Branching on symmetry in a 2-RDM bound: 5 electrons in 7 orbitals of the vinoxy radical with its C2–O bond stretched to 1.40 Å

The vinoxy radical (C₂H₃O, SMILES [CH2]C=O, with its heavy atoms numbered from the left), with its C2–O bond stretched from 1.23 to 1.40 Å. It lies in the xy plane. We keep 5 electrons in 7 localized ROHF/6-31G orbitals of the doublet, and freeze the other 18. Filled in the mean field: 1 = σ(C2–O), 2 = p(O). Half filled: 3 = pz(O). Empty: 4 = σ*(C2–O), 5 = outer p(O), 6 = outer pz(O), 7 = outer p′(O). Outer orbitals lie beyond the valence shells.

H = Σ h_pq E_pq + ½ Σ (pq|rs)(E_pq E_rs − δ_qr E_ps), where E_pq = a_p†a_q + b_p†b_q, and a and b annihilate up and down electrons. Our bounds are for this finite model, defined by these rounded integrals, with h_pq = h_qp, (pq|rs) = (qp|rs) = (rs|pq) and all others zero. Repulsion integrals under 12 were replaced by their mean field. All energies are in millihartree.
h11 = −3592, h22 = −3153, h33 = −2982, h44 = −2297, h55 = −1536, h66 = −1491, h77 = −1128, h12 = −2, h14 = 550, h17 = −353, h25 = 640, h36 = 609, h45 = 12, h47 = 406, h57 = 8
(11|11) = 805, (11|22) = 634, (11|33) = 598, (11|44) = 701, (11|55) = 529, (11|66) = 525, (11|77) = 532, (22|22) = 774, (22|33) = 656, (22|44) = 562, (22|55) = 624, (22|66) = 578, (22|77) = 543, (33|33) = 688, (33|44) = 537, (33|55) = 542, (33|66) = 594, (33|77) = 512, (44|44) = 672, (44|55) = 484, (44|66) = 479, (44|77) = 487, (55|55) = 546, (55|66) = 501, (55|77) = 474, (66|66) = 558, (66|77) = 478, (77|77) = 497
(12|12) = 54, (13|13) = 44, (14|14) = 185, (15|15) = 15, (16|16) = 15, (17|17) = 63, (23|23) = 35, (24|24) = 26, (25|25) = 144, (26|26) = 16, (27|27) = 18, (34|34) = 25, (35|35) = 14, (36|36) = 134, (37|37) = 15, (45|45) = 19, (46|46) = 19, (47|47) = 81, (56|56) = 25, (57|57) = 24, (67|67) = 24
(11|14) = −88, (11|17) = 109, (11|25) = −144, (11|36) = −140, (11|47) = −126, (22|14) = −174, (22|17) = 82, (22|25) = −200, (22|36) = −172, (22|47) = −127, (33|14) = −159, (33|17) = 79, (33|25) = −167, (33|36) = −182, (33|47) = −117, (44|14) = −30, (44|17) = 103, (44|25) = −127, (44|36) = −121, (44|47) = −87, (55|14) = −119, (55|17) = 62, (55|25) = −135, (55|36) = −124, (55|47) = −94, (66|14) = −127, (66|17) = 61, (66|25) = −129, (66|36) = −132, (66|47) = −95, (77|14) = −113, (77|17) = 57, (77|25) = −102, (77|36) = −99, (77|47) = −81
(12|15) = −15, (12|24) = −30, (12|45) = 26, (12|57) = −26, (13|16) = −14, (13|34) = −30, (13|46) = 25, (13|67) = −22, (14|17) = −56, (14|25) = 93, (14|36) = 91, (14|47) = 95, (15|24) = 16, (16|34) = 15, (16|46) = −12, (17|25) = −65, (17|36) = −63, (17|47) = −55, (23|56) = 24, (24|45) = −18, (24|57) = 14, (25|36) = 109, (25|47) = 74, (26|35) = 15, (34|46) = −17, (34|67) = 16, (36|47) = 73, (45|57) = −12

We want a narrow window on the energy E of the lowest doublet. Does symmetry help more than further positivity conditions? The variational 2-RDM (two-electron reduced density matrix) lower bound, or bootstrap, is a semidefinite program. Its unknowns are the one- and two-body moments (expectation values), and it minimizes ⟨H⟩ under conditions that the true state meets. The moments that it finds, the minimizer, need not be those of any state. They can be taken real, and averaged over spin rotations and the changes of orbitals' signs that leave H unchanged. For an open shell, averaging over rotations makes the program smaller but the bound weaker. We start with the sum rules ⟨N⟩ = 5, ⟨E_pq N⟩ = 5⟨E_pq⟩ and ⟨S²⟩ = ¾, and with ⟨O†O⟩ ≥ 0 for every O that removes two electrons (the P condition), adds two (Q) or moves one (G). Our plan from the start is to branch on a symmetry. In the first step we compare that with some cheap conditions, and then we set a target for the gap. At each later step we try further conditions, going on to larger ones, up to a limit, if none gains much. We shortlist them by their results, and from that list keep the cheapest that meets the target, or else the cheapest that gains at least two thirds as much as the best.

For orbital 1, say, α1 = a1†a1, β1 = b1†b1, α1′ = 1 − α1, n1 = E11, m1 = 2 − n1, q1 = n1 − 1, S1 is its spin, and s1 and d1 project on single and double occupation. A configuration lists the number of electrons in each orbital. The upper bound comes from a trial state, here the lowest doublet eigenvector, at −10090.093. Its main configurations, with their weights rounded down, are 2210000 97.9%, 0212000 0.63%, 1111100 0.30%, 2010200 0.26%, 2100110 0.22%, 1211000 0.17%. Numbers are computed in floating point unless they are called proved. Proved bounds are rounded outwards. Unproved energies and gains can be off by 1 in their last digit, as we round them so that they add up. Working uses the printed numbers, an expectation value given without working uses the unrounded moments, and a 0 may be a small number rounded.

Step 1. P, Q and G give −10096.322, which leaves a gap of 6.229. We show a few of the moments, rounded, in units of 10⁻⁴. We mostly pick ones that differ a lot from the trial state's, or that a test below depends on.
moment | meaning | trial state | minimizer
m2 | holes in p(O) | 124 | 415
q3 | excess electrons in pz(O) | −42 | 212
s3 | pz(O) singly occupied | 9957 | 9764
m1n4 | holes in σ(C2–O) times electrons in σ*(C2–O) | 329 | 425
q3n4 | excess electrons in pz(O) times electrons in σ*(C2–O) | −16 | 63
E41 | an electron from σ(C2–O) to σ*(C2–O) | 14 | 33
E62E53 | electrons from p(O) to outer pz(O) and from pz(O) to outer p(O) | 227 | 34
Against the trial state, the minimizer changes the terms of H that move no electrons by +7.24. Among the others, it saves most on moving an electron from σ(C2–O) to σ*(C2–O) (−3.32), then two electrons from p(O) and pz(O) to outer p(O) and outer pz(O) (−2.85), then a pair from σ(C2–O) to σ*(C2–O) (−2.29).

To find the numbered tests, we scan thousands of simple inequalities at the minimizer, and pick a few that it breaks, favouring short ones with a large estimated gain.

(1) X = α1′ + β3 − α4 takes integer values, so X(X − 1) ≥ 0.
⟨½X(X − 1)⟩ = ⟨α4 + α1′β3 − α1′α4 − β3α4⟩ = 119 + 54 − 112 − 85 = −24, which is impossible. The trial state gives 7.1.

Erdahl's T1 condition is ⟨O†O + OO†⟩ ≥ 0 for any sum O of products of three annihilators. The three-body terms cancel. T2 is like T1, but for products of a creator followed by two annihilators. Braces limit O to some orbitals. Three sets in braces give the orbitals for each of O's three factors. Doublet or quartet limits O to that spin. We can ask that a few orbitals have a positive reduced density matrix, with only the electron numbers and spins that the other orbitals can complete. Its higher moments are new unknowns, shared with any other condition on those orbitals.
A condition's cost is its number of Lagrange multipliers: one for an equation or inequality, and r(r + 1)/2 for each spin block with r rows, which makes 3724 for P, Q and G. Its least eigenvalue is that of its matrix at the current minimizer, in the moments' units, with a row for each distinct product of operators. Its gain is the rise in the bound when we add it and solve again. A density matrix has a row for each allowed state. Higher moments are chosen to make the least eigenvalue as large as possible, even where kept conditions share them.
To search for good orbitals for a type of condition, we estimate the gains of many choices, solve with up to three of the most promising, and list the best. Other candidates may just take the orbitals of a numbered test. In all we solve with 11 conditions, and list 6.
condition | cost | least eigenvalue | gain
density matrix of {1,3,4} | 104 | −2.5 | 1.349
(1) for every choice of orbitals | 105 | – | 0.319
T2 on {1,4}†{3}{1,2,4,5} | 172 | −35 | 1.228
T1 on {3,5}{2,3,6}{2,5,6} | 181 | −30 | 0.625
quartet T2 on {1,3,4,7} | 300 | −37 | 1.071
quartet T1 | 630 | −6.4 | 0.204

Now consider symmetry. Every term of H changes the number of electrons in {3,6} by an even amount, so an eigenstate can be taken to have a definite parity there, which is that of the number of singly occupied orbitals.
{3,6} is odd in the trial state, which requires −1 + s3 + s6 = 0. The minimizer has ⟨−1 + s3 + s6⟩ = −10000 + 9764 + 39 = −197, which shows that it mixes in the other parity.

We can add the density matrix of such a set with both parities, or branch: solve once with only its even states and once with only its odd ones, and take the lower of the two bounds.
orbitals | both parities | even | odd | gain
{3,6} | −10096.208 | −10072.731 | −10095.435 | 0.887
As planned, we branch on {3,6}, which gains less than the best of the conditions above, even though we put a low cap on their cost. The density matrix with both parities already gives 0.114 of that gain. Adding all of T1 instead would gain 2.815 at a cost of 6958. The even branch is already above the trial state, so only the odd one needs more work, and its gap is 5.342. We set a target of 1. From now on, a density matrix keeps only the states that can occur in that branch.

Step 2.
moment | meaning | trial state | minimizer
m1m2 | holes in σ(C2–O) times holes in p(O) | 44 | 153
m1n4 | holes in σ(C2–O) times electrons in σ*(C2–O) | 329 | 420
S3·S5 | spin correlation of pz(O) and outer p(O) | 0 | 23
S5·S6 | spin correlation of outer p(O) and outer pz(O) | −4 | −24
E41 | an electron from σ(C2–O) to σ*(C2–O) | 14 | 28

The negative eigenvalues of the whole T1 matrix, over spin orbitals, add up to −603 in those units, with most weight on products of the orbitals 134 (13%), 145 (13%), 235 (7%) and 133 (7%). Those of T2 add up to −2732, led by 4†14 (5%), 1†14 (5%), 4†34 (5%) and 3†14 (5%).

(2) X = α4 + α5 + α6 + α7 − α1′ takes integer values, so X(X − 1) ≥ 0.
⟨½X(X − 1)⟩ = ⟨α1′ − α1′α4 − α1′α5 − α1′α6 − α1′α7 + α4α5 + α4α6 + α4α7 + α5α6 + α5α7 + α6α7⟩ = 118 − 110 − 14 − 8 − 13 + 5 + 3 + 1 + 2 + 2 + 2 = −12, which is impossible. The trial state gives 10.6. Mixing in 12/22.6 ≈ 53% of the trial state would repair it, so alone it can close at most that much of the gap.

(3) This tests the amplitude for moving two electrons from p(O) and σ*(C2–O) to σ(C2–O) and outer p(O) with the T1 operators u = a1b4a5, v = b1a4a5 and w = a2a4b4, writing (u,v) for ⟨u†v + vu†⟩.
(u,u) = ⟨α1β4α5 + α1′β4′α5′⟩ = ⟨α1′ − α1′β4 − α1′α5 + β4α5⟩ = 118 − 100 − 14 + 13 = 17
(v,v) = ⟨β1α4α5 + β1′α4′α5′⟩ = ⟨β1′ − β1′α4 − β1′α5 + α4α5⟩ = 118 − 100 − 18 + 5 = 5
(w,w) = ⟨α2α4β4 + α2′α4′β4′⟩ = ⟨α2′ − α2′α4 − α2′β4 + α4β4⟩ = 87 − 28 − 39 + 101 = 121
(u,v) = ⟨−a1†b4†b1a4⟩ = −11
(u,w) = ⟨−a1†a5†a4a2⟩ = 58
(v,w) = ⟨−a5†b1†b4a2⟩ = −42
For O = 4u − 4v − 3w, (O,O) = 16(17) + 16(5) + 9(121) − 32(−11) − 24(58) + 24(−42) = −607, which is impossible. The trial state gives 411.

T2′ extends T2 by letting each of its two squares add its own single annihilators, on any of the same orbitals, to O.
We solve with 14 conditions, and list 8.
condition | cost | least eigenvalue | gain
(2) alone | 1 | – | 0.527
T1 on {4}{1,2}{4,5} | 24 | −14 | 0.444
T2′ on {3,4} | 81 | −18 | 0.095
density matrix of {1,3,4} | 99 | −4.2 | 1.274
T1 on {1,2,4,5} | 220 | −18 | 0.596
T1 on {1,3,4,7} | 220 | −33 | 0.930
doublet T2 on {1,3,4} | 378 | −54 | 0.901
density matrix of {1,3,4,7} | 682 | −1.4 | 2.182
We keep the density matrix of {1,3,4,7}, and the gap falls to 3.160.

Step 3.
moment | meaning | trial state | minimizer
d5 | outer p(O) doubly occupied | 27 | 32
S3·S5 | spin correlation of pz(O) and outer p(O) | 0 | 27
S5·S6 | spin correlation of outer p(O) and outer pz(O) | −4 | −23
E52² | a pair from p(O) to outer p(O) | −1029 | −1114
E62E53 | electrons from p(O) to outer pz(O) and from pz(O) to outer p(O) | 227 | −91

The negative eigenvalues of T1 add up to −256, led by 235 (15%), 233 (12%), 245 (8%) and 133 (8%). Those of T2 add up to −1378, led by 1†25 (4%), 2†14 (3%), 6†45 (3%) and 3†25 (3%).

(4) The spin of pz(O) can couple to outer p(O) only while that holds one electron, and S3·S5 is −¾ in a singlet and ¼ in a triplet. So S3·S5 ≤ ¼ s5.
⟨¼ s5 − S3·S5⟩ = ¼(70) − 27 = −9.5, which is impossible. The trial state gives 15.8. So alone it can close at most 9.5/25.3 ≈ 38% of the gap.

We solve with 12 conditions, and list 6.
condition | cost | least eigenvalue | gain
(4) alone | 1 | – | 0.042
density matrix of {3,5} | 15 | −4.7 | 0.042
doublet T2 on {3,6}†{2}{2,5} | 21 | −20 | 0.426
density matrix of {2,3,5,6} | 208 | −1.7 | 1.027
T1 on {2,3,5,6} | 220 | −19 | 0.578
T2′ on {2,3,5} | 606 | −18 | 0.360
We keep the density matrix of {2,3,5,6}, and the gap falls to 2.133.

Step 4.
moment | meaning | trial state | minimizer
m1m2 | holes in σ(C2–O) times holes in p(O) | 44 | 94
m2n4 | holes in p(O) times electrons in σ*(C2–O) | 44 | 91
n4n6 | electrons in σ*(C2–O) times electrons in outer pz(O) | 16 | 31
q3n4 | excess electrons in pz(O) times electrons in σ*(C2–O) | −16 | −6
E61E43 | electrons from σ(C2–O) to outer pz(O) and from pz(O) to σ*(C2–O) | 145 | −94
Against the trial state, the minimizer changes the terms of H that move no electrons by +3.17. Among the others, it saves most on moving two electrons from σ(C2–O) and pz(O) to σ*(C2–O) and outer pz(O) (−0.97), then two electrons from p(O) and pz(O) to outer p(O) and outer pz(O) (−0.90), then a pair from p(O) to outer p(O) (−0.79).

The negative eigenvalues of T1 add up to −126, led by 245 (19%), 133 (16%), 114 (9%) and 145 (8%). Those of T2 add up to −640, led by 1†25 (7%), 1†24 (7%), 4†14 (4%) and 4†33 (3%).

(5) X = α3 + β3 + β6 − α4 takes integer values, so X(X − 1) ≥ 0.
⟨½X(X − 1)⟩ = ⟨α4 + α3β3 − α3α4 − β3α4 + α3β6 + β3β6 − α4β6⟩ = −6, which is impossible. The trial state gives 4. So alone it can close at most 6/10 ≈ 60% of the gap.

(6) This tests the amplitude for moving two electrons from p(O) and σ*(C2–O) to σ(C2–O) and outer p(O) with the T1 operators u = a2b4a5, v = a2a4b5, w = b2a4a5 and x = a1a5b5.
(u,u) = ⟨α2β4α5 + α2′β4′α5′⟩ = ⟨α2′ − α2′β4 − α2′α5 + β4α5⟩ = 71 − 28 − 62 + 16 = −3, which is already impossible
(v,v) = ⟨α2α4β5 + α2′α4′β5′⟩ = ⟨α2′ − α2′α4 − α2′β5 + α4β5⟩ = 71 − 18 − 33 + 16 = 36
(w,w) = ⟨β2α4α5 + β2′α4′α5′⟩ = ⟨β2′ − β2′α4 − β2′α5 + α4α5⟩ = 71 − 28 − 33 + 9 = 19
(x,x) = ⟨α1α5β5 + α1′α5′β5′⟩ = ⟨α1′ − α1′α5 − α1′β5 + α5β5⟩ = 116 − 12 − 17 + 30 = 117
(u,v) = ⟨−a4†b5†b4a5⟩ = −7
(u,w) = ⟨−a2†b4†b2a4⟩ = 10
(u,x) = ⟨−a1†b5†b4a2⟩ = 20
(v,w) = ⟨−a2†b5†b2a5⟩ = −29
(v,x) = ⟨a1†a5†a4a2⟩ = −57
(w,x) = ⟨a1†b5†b2a4⟩ = 38
For O = 4u − 2v − 2w − x, (O,O) = 16(−3) + 4(36) + 4(19) + 117 − 16(−7) − 16(10) − 8(20) + 8(−29) + 4(−57) + 4(38) = −227, which is impossible. The trial state gives 45.

We solve with 30 conditions, and list 12. From a long list like this one we also drop some at random, but never the best of all.
condition | cost | least eigenvalue | gain
(5) alone | 1 | – | 0.019
(6) with any coefficients | 10 | −9.0 | 0.043
T1 on {5}{1,2}{4,5} | 24 | −9.1 | 0.043
density matrix of {3,4,6} | 28 | −0.95 | 0.068
T1 on {2,3,5,6} | 220 | 0.68 | 0.000
T1 on {1,2,4,5} | 220 | −10 | 0.121
doublet T2 on {2,5}†{1,4,5}{1,2,4,5} | 465 | −9.6 | 0.139
density matrix of {1,2,4,5} | 637 | −0.53 | 0.547
T1 on {1,2,4,5,6,7} | 2695 | −11 | 0.355
quartet T2 on {1,2,3,4,5,6}†{1,4,5,6,7}{2,4,5,6,7} | 4095 | −7.8 | 0.197
all of T1 | 6958 | −13 | 0.585
T2 on {1,2,4,5,7} | 9150 | −15 | 0.420
The last addition has cut the gain of T1 on {2,3,5,6} from 0.578 to 0.000. We keep the density matrix of {1,2,4,5}, and the gap falls to 1.586.

Step 5.
moment | meaning | trial state | minimizer
m2 | holes in p(O) | 124 | 140
S4·S6 | spin correlation of σ*(C2–O) and outer pz(O) | −4 | −11
S5·S6 | spin correlation of outer p(O) and outer pz(O) | −4 | −8
E41² | a pair from σ(C2–O) to σ*(C2–O) | −1592 | −1628
E61E43 | electrons from σ(C2–O) to outer pz(O) and from pz(O) to σ*(C2–O) | 145 | −27

The negative eigenvalues of T1 add up to −37, led by 114 (17%), 144 (12%), 133 (9%) and 225 (7%). Those of T2 add up to −206, led by 4†14 (4%), 4†34 (4%), 6†33 (4%) and 3†14 (4%).

We solve with 11 conditions, and list 8.
condition | cost | least eigenvalue | gain
density matrix of {1,3,4,6} | 208 | −0.49 | 0.419
T1 on {1,2,3,4,6,7} | 2695 | −5.7 | 0.168
all of T1 | 6958 | −5.8 | 0.266
doublet T2 on {1,3,4,6,7} | 7875 | −7.7 | 0.261
doublet T2 on {1,2,3,5,6,7}†{3,4,6,7}{1,3,4,5,6,7} | 18528 | −3.7 | 0.218
T2 on {1,2,3,5,6,7}†{3,4,6,7}{1,3,4,5,6,7} | 22098 | −3.7 | 0.221
doublet T2 | 58996 | −9.3 | 0.920
all of T2 | 69874 | −9.3 | 0.976
We keep doublet T2, and the gap falls to 0.666.

That meets the target. Without branching, the same additions and the density matrix of {3,6} with both parities would leave 1.072. For comparison, the odd branch would leave 2.417 with all of T1 at a cost of 6958, or 0.114 with all of T2′ at a cost of 74781.

For the member of the multiplet with Sz = S, which S₊ annihilates, instead of the average over rotations, P, Q and G alone would cost 10675 and leave an energy gap of 2.190.

For the conditions that we kept, the Lagrange multipliers write H as a constant plus terms with nonnegative expectation values (a sum-of-squares certificate, too long to print). Rounding them and the trial state, checking in exact arithmetic and rounding the result outwards proves that the even branch is at least −10072.732, and that −10090.760 ≤ E ≤ −10090.093.
Evaluating the certificate in the trial state shows where the remaining gap is, rounded so as to add up: 0.015 in P, 0.007 in Q, 0.084 in G, 0.042 in the density matrix of {1,3,4,7}, 0.014 in the density matrix of {2,3,5,6}, 0.024 in the density matrix of {1,2,4,5} and 0.480 in doublet T2. The other condition has under 0.001.